8 to 24 fermions held together by gravity in two dimensions

N identical fermions move in the two-dimensional continuum at zero total momentum, with H = Σpᵢ²/2m + Σv(rᵢⱼ) over all pairs and v(r) = −1/r. Units are ħ = m = 1. They have two spin states. Bound the bottom E of the spectrum when these hold 5 + 3, 6 + 6 or 19 + 5 particles.

Bounds are rounded outwards (lower ones down, upper ones up), with each boson energy in the summary rounded up. Gaps come from the printed numbers.

Pairs. At zero total momentum H is the sum over pairs of ap² + v with a = 2/N (Hall–Post), so an even pair is above that operator's lowest even level, and an odd pair above its lowest odd one (0 if there is none). Even pairs outnumber odd ones by at most Σ(column − row) over the Young diagram whose columns are the spin populations.
Stars. H is also half the sum, over each choice of a central particle, of the others moving independently around it in ap² + v with a = 1/(N − 1) (Lévy-Leblond). They must fill its levels by Pauli's rule. Let Fₙ be the sum of the lowest n states; labels such as 1p count the levels within a partial wave. A spin state with n particles then contributes [(N − n)Fₙ + nFₙ₋₁]/2.
Upper bounds come from determinants of oscillator orbitals, the lowest being exp(−r²/2s), filled in the order x, y, xx, xy, …. With Q quanta, their internal kinetic energy is (Q + (N − 1))/2s, and their potential energy is a sum of Talmi integrals Iₖ, the means of v in the densities r²ᵏ exp(−r²/2s). As v is concave in r², any tangent α + λr² lies above it, and that solvable problem bounds E from the same side (envelope theory).

N = 5 + 3. At a = 1/4 the even and odd levels are −4 and −4/9. The diagram gives −10, so at least 19 of the 28 pairs are odd, and E ≥ 9 × (−4) + 19 × (−4/9) ≥ −44.5. At a = 1/7 the lowest states are at or above −7 (1s), −7/9 (2s, 1p ×2) and −7/25 (3s), so E ≥ 1.5 F₅ + 2.5 F₄ + 2.5 F₃ + 1.5 F₂ = 1.5 × (−721/75) + 2.5 × (−28/3) + 2.5 × (−77/9) + 1.5 × (−70/9) ≥ −70.9. The determinant has Q = 8 and ⟨H⟩ = 7.5/s + 7I₀ + (67/4)I₁ − (5/2)I₂ + (27/4)I₃. At s = 0.523, I₀, I₁, … ≈ −1.733, −0.8665, −0.6499, −0.5416, so ⟨H⟩ ≈ 14.34 − 28.68 and E ≤ −14.3. The tangent at r = 2.29 has α ≈ −0.6550 and λ ≈ 0.04164, so E ≤ 28α + 15√(16λ) ≤ −6.0.

N = 6 + 6. At a = 1/6 the even and odd levels are −6 and −2/3. The diagram gives −24, so at least 45 of the 66 pairs are odd, and E ≥ 21 × (−6) + 45 × (−2/3) ≥ −156.0. At a = 1/11 the lowest states are at or above −11 (1s), −11/9 (2s, 1p ×2) and −11/25 (3s, 2p ×2), so E ≥ 6 F₆ + 6 F₅ = 6 × (−1166/75) + 6 × (−1133/75) ≥ −184.0. The determinant has Q = 16 and ⟨H⟩ = 13.5/s + 14I₀ + 38I₁ − 10I₂ + 18I₃ + 6I₄. At s = 0.348, I₀, I₁, … ≈ −2.1246, −1.0623, −0.79671, −0.66393, −0.58094, so ⟨H⟩ ≈ 38.79 − 77.58 and E ≤ −38.7. The tangent at r = 2.01 has α ≈ −0.7463 and λ ≈ 0.06157, so E ≤ 66α + 27√(24λ) ≤ −16.4.

N = 19 + 5. At a = 1/12 the even and odd levels are −12 and −4/3. The diagram gives −176, so at least 226 of the 276 pairs are odd, and E ≥ 50 × (−12) + 226 × (−4/3) ≥ −902. At a = 1/23 the lowest states are at or above −23 (1s), −23/9 (2s, 1p ×2), −23/25 (3s, 2p ×2, 1d ×2), −23/49 (4s, 3p ×2, 2d ×2, 1f ×2) and −23/81 (5s, 4p ×2), so E ≥ 2.5 F₁₉ + 9.5 F₁₈ + 9.5 F₅ + 2.5 F₄ = 2.5 × (−37237/945) + 9.5 × (−110906/2835) + 9.5 × (−2369/75) + 2.5 × (−92/3) ≥ −847. The determinant has Q = 66 and ⟨H⟩ ≈ 44.5/s − 152.3/√s. At s = 0.342, ⟨H⟩ ≈ 130 − 260 and E ≤ −130. The tangent at r = 2.5 has α ≈ −0.6000 and λ ≈ 0.03200, so E ≤ 276α + 89√(48λ) ≤ −55.

Summary. The first bound puts every pair in the even level. The gap is between the best lower bound and the upper one, relative to the size of the lower bound.
N | no Pauli rule | parity | stars | upper bound | gap
5 + 3 | −112.0 | −44.5 | −70.9 | −14.3 | 68% (parity)
6 + 6 | −396.0 | −156.0 | −184.0 | −38.7 | 75% (parity)
19 + 5 | −3312 | −902 | −847 | −130 | 85% (stars)
Subtracting the energy of a Gaussian state of as many bosons proves that antisymmetry costs at least −44.5 + 87.9 = 43.4 for N = 8, −156.0 + 311.0 = 155.0 for N = 12 and −847 + 2601 = 1754 for N = 24.